Shifting the density of five strictly correlated atoms on 10 sites of a face-centred cubic lattice

A finite lattice model has five atoms, at most one per site. With coordinates in units of 1/√2, the sites are A (2,4,0), B (1,0,1), C (0,1,1), D (2,1,1), E (1,2,1), F (2,3,1), G (0,2,2), H (2,2,2), J (1,3,2), K (1,2,3). The soft-core pair energy 200/(1 + r⁶/27) is rounded to w = 193, 154, 100, 59, 36, 22, 15, 7 at squared distances r² = 1, 2, 3, 4, 5, 6, 7, 9. For 0 ≤ x ≤ 0.8 the mean occupations are ρ = A 0.9 − x, B 0.8 − x, C x, D 0.6, E 1 − x, F 0.1 + x, G 0.5, H 0.5, J x, K 0.6. A plan is a mixture of configurations (lists of occupied sites) with these means, and V(x) is the least mean repulsion of any plan.

The pair energies are
  B   C   D   E   F   G   H   J   K
A 7  15  36 100 193  22  59 100  15
B   193 193 154  36 100 100  36  59
C       154 193  59 193 100 100 100
D           193 154 100 193 100 100
E               193 193 193 193 154
F                   100 193 193 100
G                       154 193 193
H                           193 193
J                               193

Lower bounds. For a potential u on the sites, let c be the least of repulsion minus summed u over the 252 configurations. Averaging over a plan gives V(x) ≥ c + Σ u_i ρ_i(x), a line of slope u_C + u_F + u_J − u_A − u_B − u_E. Each u below is optimal at the stated x, and a configuration that attains c is in brackets.
1. At x = 0, u = (0, 247, 296, 408, 543, 325, 342, 431, 364, 294) has c = 1011 − 1492 = −481 (ABDEK) and Σuρ = 1580.8 + 195x, so V ≥ 1099.8 + 195x.
2. At x = 0.8, u = (0, 76, 256, 302, 483, 374, 390, 434, 390, 297) has c = 1088 − 1454 = −366 (ACFGH) and Σuρ = 1352.6 + 461x, so V ≥ 986.6 + 461x.
3. Lines 1 and 2 cross at x ≈ 0.43, where u = (0, 158, 261, 345, 506, 356, 356, 456, 392, 319) has c = 1122 − 1542 = −420 (ACEHK) and Σuρ = 1472.4 + 345x, so V ≥ 1052.4 + 345x.
4. Lines 1 and 3 cross at x ≈ 0.32, where u = (0, 162, 232, 330, 474, 341, 279, 375, 308, 238) has c = 1034 − 1249 = −215 (ABEHK) and Σuρ = 1305.5 + 245x, so V ≥ 1090.5 + 245x.
5. Lines 2 and 3 cross at x ≈ 0.57, where u = (0, 102, 261, 289, 483, 356, 356, 400, 369, 263) has c = 1122 − 1407 = −285 (ACEHK) and Σuρ = 1309.4 + 401x, so V ≥ 1024.4 + 401x.
6. Lines 1 and 4 cross at x ≈ 0.19, where u = (0, 247, 305, 408, 552, 334, 351, 440, 373, 303) has c = 1082 − 1590 = −508 (ABEGH) and Σuρ = 1605.1 + 213x, so V ≥ 1097.1 + 213x.
7. Lines 3 and 4 cross at x ≈ 0.38, where u = (0, 229, 318, 416, 563, 352, 376, 480, 416, 343) has c = 965 − 1557 = −592 (ACDHK) and Σuρ = 1664.8 + 294x, so V ≥ 1072.8 + 294x.
8. Lines 2 and 5 cross at x = 0.63, where u = (0, 86, 266, 294, 483, 356, 382, 426, 390, 289) has c = 1026 − 1368 = −342 (ACDGH) and Σuρ = 1341.2 + 443x, so V ≥ 999.2 + 443x.
9. Lines 4 and 6 cross at x ≈ 0.21, where u = (0, 241, 311, 408, 552, 340, 357, 452, 385, 315) has c = 1034 − 1560 = −526 (ABEHK) and Σuρ = 1617.1 + 243x, so V ≥ 1091.1 + 243x.
10. Lines 4 and 7 cross at x ≈ 0.36, where u = (0, 151, 229, 327, 474, 341, 276, 380, 316, 243) has c = 1034 − 1248 = −214 (ABEHK) and Σuρ = 1298.9 + 261x, so V ≥ 1084.9 + 261x.

Upper bounds. At both ends, and wherever the highest line changes, a plan attains it:
x = 0: 0.3 ABDEK + 0.3 ABEGH + 0.1 ABEHK + 0.1 ADEGH + 0.1 ADEGK + 0.1 BDEFK costs 0.3·1011 + 0.3·1082 + 0.1·1034 + 0.1·1243 + 0.1·1106 + 0.1·1336 = 1099.8.
Lines 1 and 6, x = 2.7/18 = 0.15: 0.25 ABEHK + 0.15 ABEGH + 0.15 ACDEK + 0.15 BDFGJ + 0.1 ADEGH + 0.1 ADEGK + 0.1 BDEFK costs 0.25·1034 + 0.15·1082 + 0.15·1060 + 0.15·1205 + 0.1·1243 + 0.1·1106 + 0.1·1336 = 1129.05.
Lines 6 and 9, x = 6/30 = 0.2: 0.3 ABEHK + 0.2 ACDEK + 0.2 BDFGJ + 0.1 ADEGH + 0.1 ADEGK + 0.1 BEFGH costs 0.3·1034 + 0.2·1060 + 0.2·1205 + 0.1·1243 + 0.1·1106 + 0.1·1416 = 1139.7.
Lines 9 and 4, x = 0.6/2 = 0.3: 0.3 ADEGK + 0.2 ABEHK + 0.2 BCFHJ + 0.1 ADEGH + 0.1 BDFGJ + 0.1 CDEFK costs 0.3·1106 + 0.2·1034 + 0.2·1203 + 0.1·1243 + 0.1·1205 + 0.1·1400 = 1164.
Lines 4 and 10, x = 5.6/16 = 0.35: 0.4 ADEGK + 0.3 BCFHJ + 0.1 ADEGH + 0.05 ABEHK + 0.05 BDFJK + 0.05 BEFHK + 0.05 CDEFK costs 0.4·1106 + 0.3·1203 + 0.1·1243 + 0.05·1034 + 0.05·1164 + 0.05·1375 + 0.05·1400 = 1176.25.
Lines 10 and 7, x = 12.1/33 = 11/30: 0.4 ADEGK + 0.3 BCFHJ + 0.1 ADEGH + 1/15 BEFHK + 1/30 ACDHK + 1/30 BDFJK + 1/30 BEFJK + 1/30 CDEFK costs 0.4·1106 + 0.3·1203 + 0.1·1243 + (1/15)·1375 + (1/30)·965 + (1/30)·1164 + (1/30)·1311 + (1/30)·1400 = 1180.6.
Lines 7 and 3, x = 20.4/51 = 0.4: 0.4 ADEGK + 0.3 BCFHJ + 0.1 ADEGH + 0.1 BEFHK + 0.1 CDFJK costs 0.4·1106 + 0.3·1203 + 0.1·1243 + 0.1·1375 + 0.1·1253 = 1190.4.
Lines 3 and 5, x = 28/56 = 0.5: 0.3 ADEGK + 0.2 BCFHJ + 0.2 CDFJK + 0.1 ADEGH + 0.1 BFGHJ + 0.1 CEFHK costs 0.3·1106 + 0.2·1203 + 0.2·1253 + 0.1·1243 + 0.1·1298 + 0.1·1478 = 1224.9.
Lines 5 and 8, x = 25.2/42 = 0.6: 0.3 CDFJK + 0.2 BFGHJ + 0.1 ACEHK + 0.1 ADEGH + 0.1 ADEGK + 0.1 CDFGJ + 0.1 CEFHK costs 0.3·1253 + 0.2·1298 + 0.1·1122 + 0.1·1243 + 0.1·1106 + 0.1·1346 + 0.1·1478 = 1265.
Lines 8 and 2, x = 12.6/18 = 0.7: 0.4 CDFJK + 0.2 CFGHJ + 0.1 ADEGH + 0.1 ADEGK + 0.1 BFGHJ + 0.1 CEFHK costs 0.4·1253 + 0.2·1478 + 0.1·1243 + 0.1·1106 + 0.1·1298 + 0.1·1478 = 1309.3.
x = 0.8: 0.4 CDFJK + 0.3 CFGHJ + 0.1 ADGHJ + 0.1 CEFHK + 0.1 DEFGK costs 0.4·1253 + 0.3·1478 + 0.1·1150 + 0.1·1478 + 0.1·1480 = 1355.4.
Mixing neighbouring plans attains it in between, so V is exact throughout. Its greatest sag below its end-to-end chord is 37.2, and relative to that the largest gap was 44% with 2 lines, 17% with 3, 10% with 4, 3.4% with 5 to 7, 0.50% with 8 and 0.48% with 9.

At a kink two potentials are optimal, so their difference stops a combination of counts n from fluctuating:
x | slope | in every optimal plan
0.15 | 195 → 213 | n(ABD) = 2
0.2 | 213 → 243 | 2n(HJK) + n(CFG) − n(B) = 3, and also n(ABDEF) = 3
0.3 | 243 → 245 | 79n(F) + 78n(A) + n(HJK) − n(BC) = 79
0.35 | 245 → 261 | 11n(J) + 8n(HK) + 3n(AEF) − 8n(B) = 14
11/30 | 261 → 294 | 100n(A) + 89n(F) + 22n(B) + 11n(CDE) = 122
0.4 | 294 → 345 | 28n(F) + 24n(A) + 4n(G) − 33n(CE) − 47n(BD) = −52, and also n(BD) = 1
0.5 | 345 → 401 | 56n(ACFG) + 33n(EJ) = 145
0.6 | 401 → 443 | 26n(GHK) + 21n(J) + 5n(CD) − 16n(B) = 57
0.7 | 443 → 461 | 5n(F) − 4n(AEJ) − 9n(BC) = −8, and also n(ABCEJ) = 2
For any bias b between 345 and 401, V(x) − bx is least at x = 0.5.